O(8) quantum rotors on the two-leg ladder

Each site of the infinite two-leg ladder has a unit vector n with 8 components, whose squared angular momentum L² has levels l(l + 6). A site has 2 leg bonds and 1 rung bond.
H = ½ Σ L_i² − 8 Σ_leg n_i·n_j − 8 Σ_rung n_i·n_j.
Bound the ground-state energy per site, e.

Bounds are rounded outwards (lower ones down, upper ones up). Gaps come from the printed bounds.

Write the coupling as −12n·γn, where the matrix γ has 1/3 on leg bonds and 1/3 on rung bonds. Then −1 ≤ γ ≤ 1, and dropping L² gives e ≥ −12. Next give each bond the share |γ_ij| of its ends' kinetic energy. Its ground state is rotation invariant, and there it is |γ_ij| times the pendulum L² − 24 cos θ, with cos θ = n_i·n_j, which is tridiagonal on the zonal harmonics C_l, since cos θ C_l = ((l + 6)C_(l+1) + l C_(l−1))/(2l + 6). Its off-diagonal entries are negative, so putting any positive numbers in place of the C_l bounds it by the least ratio of a row's value to its C_l. Successive ratios C_l/C_(l−1) = 0.316, 0.241, 0.189, 0.154, 0.163, 1, 1, … give at least −7.584. The shares add up to ½ per site, so e ≥ −3.792.

Completing a square gives L_i² ≥ div F_i − F_i² for any tangent field F_i. For a matrix B = b(γ), let F_i be the part of (Bn)_i tangent to the sphere, and s = n_i·(Bn)_i. Then L_i² ≥ 7(B_ii − s) + s² − (Bn)_i², and s² − 7s ≥ −49/4. What is left of H is a quadratic form in unit vectors, which its extreme eigenvalue bounds, so
e ≥ (7/2) tr b − 49/8 − ½ max(b² + 24γ),
with the trace taken per site and the maximum over −1 ≤ γ ≤ 1. Closed walks, with steps u = 1/3 and v = 1/3, give tr γ² = 2u² + v² = 1/3, tr γ⁴ = 6u⁴ + 12u²v² + v⁴ = 19/81 and tr γ⁶ = 20u⁶ + 90u⁴v² + 30u²v⁴ + v⁶ = 47/243, while tr γ = tr γ³ = tr γ⁵ = 0.
b = 4.8 − 2.5γ has tr b = 4.8 and b² + 24γ = 23.04 + 6.25γ² ≤ 29.29, so e ≥ −3.970.
b = 5.09 − 2.64γ − 0.87γ² has tr b = 4.8 and b² + 24γ = 25.9081 − 2.8752γ − 1.887γ² + 4.5936γ³ + 0.7569γ⁴ ≤ 26.498, so e ≥ −2.574.
b = 5.07 − 2.37γ − 0.89γ² − 0.5γ³ has tr b ≈ 4.77333 and b² + 24γ = 25.7049 − 0.0318γ − 3.4077γ² − 0.8514γ³ + 3.1621γ⁴ + 0.89γ⁵ + 0.25γ⁶ ≤ 25.717, so e ≥ −2.277.
The spherical model's b = √(24.519 − 24γ) has tr b ≥ 4.6635 by Gauss quadrature, so e ≥ −2.063.

From above, independent rotors with |ψ|² = exp(κ cos θ) have ⟨cos θ⟩ = m(κ) = I₄(κ)/I₃(κ) and energy (7/8)κm − 12m². At κ = 5.4, m = 0.5188 and e ≤ −0.778. The bound from a Jastrow state, |ψ|² = exp(−0.22 × potential energy), is only −1.258. Let |ψ|² be the distribution of the directions of Gaussian vectors, each component with covariance R = (24 + 1.2 − 24γ)^(−1/2). Their correlation ρ ≥ 0.28363 and 0.30025 across bonds gives ⟨n_i·n_j⟩ = (1225π/4096)ρ ₂F₁(½, ½; 5; ρ²) ≥ 0.26757 and 0.28339. The kinetic energy is ⅛ of the Fisher information under rotations, which forgetting the lengths can't raise. So it is at most 7(R_ii (R⁻¹)_ii − 1) ≤ 1.6714, and e ≤ 1.6714 − 8 × 0.26757 − 4 × 0.28339 ≤ −1.602.

The table collects the lower bounds, by the degree of b. Gaps to −1.602 are relative to the best trial state's |e|, 1.602.
method | e ≥ | gap | seconds
single bonds | −3.792 | 137% | –
degree 1 | −3.970 | 148% | 0.005
degree 2 | −2.574 | 61% | 0.008
degree 3 | −2.277 | 42% | 0.01
degree 5 | −2.131 | 33% | 0.02
degree 8 | −2.081 | 30% | 0.06
square root | −2.063 | 29% | 0.2
So −2.063 ≤ e ≤ −1.602. Second-order perturbation theory gives −(64 + 1/2 × 64)/56 ≈ −1.714, which isn't excluded. Spin waves give −12 + 7/2 × 4.582 ≈ 4.04, above a trial state.

With N components, the coupling scaled as N(N − 1), and the better lower bound's gap relative to the size of the upper bound:
N | factor | e ≥ (bonds) | e ≥ (square root) | e ≤ | state | gap
2 | 1/28 | −0.148 | −0.121 | −0.048 | Jastrow | 152%
3 | 3/28 | −0.427 | −0.286 | −0.140 | Jastrow | 104%
5 | 5/14 | −1.380 | −0.804 | −0.532 | Gaussian | 51%
9 | 9/7 | −4.87 | −2.62 | −2.08 | Gaussian | 26%
16 | 30/7 | −15.99 | −8.25 | −7.29 | Gaussian | 13%
32 | 124/7 | −65.61 | −32.99 | −31.03 | Gaussian | 6.3%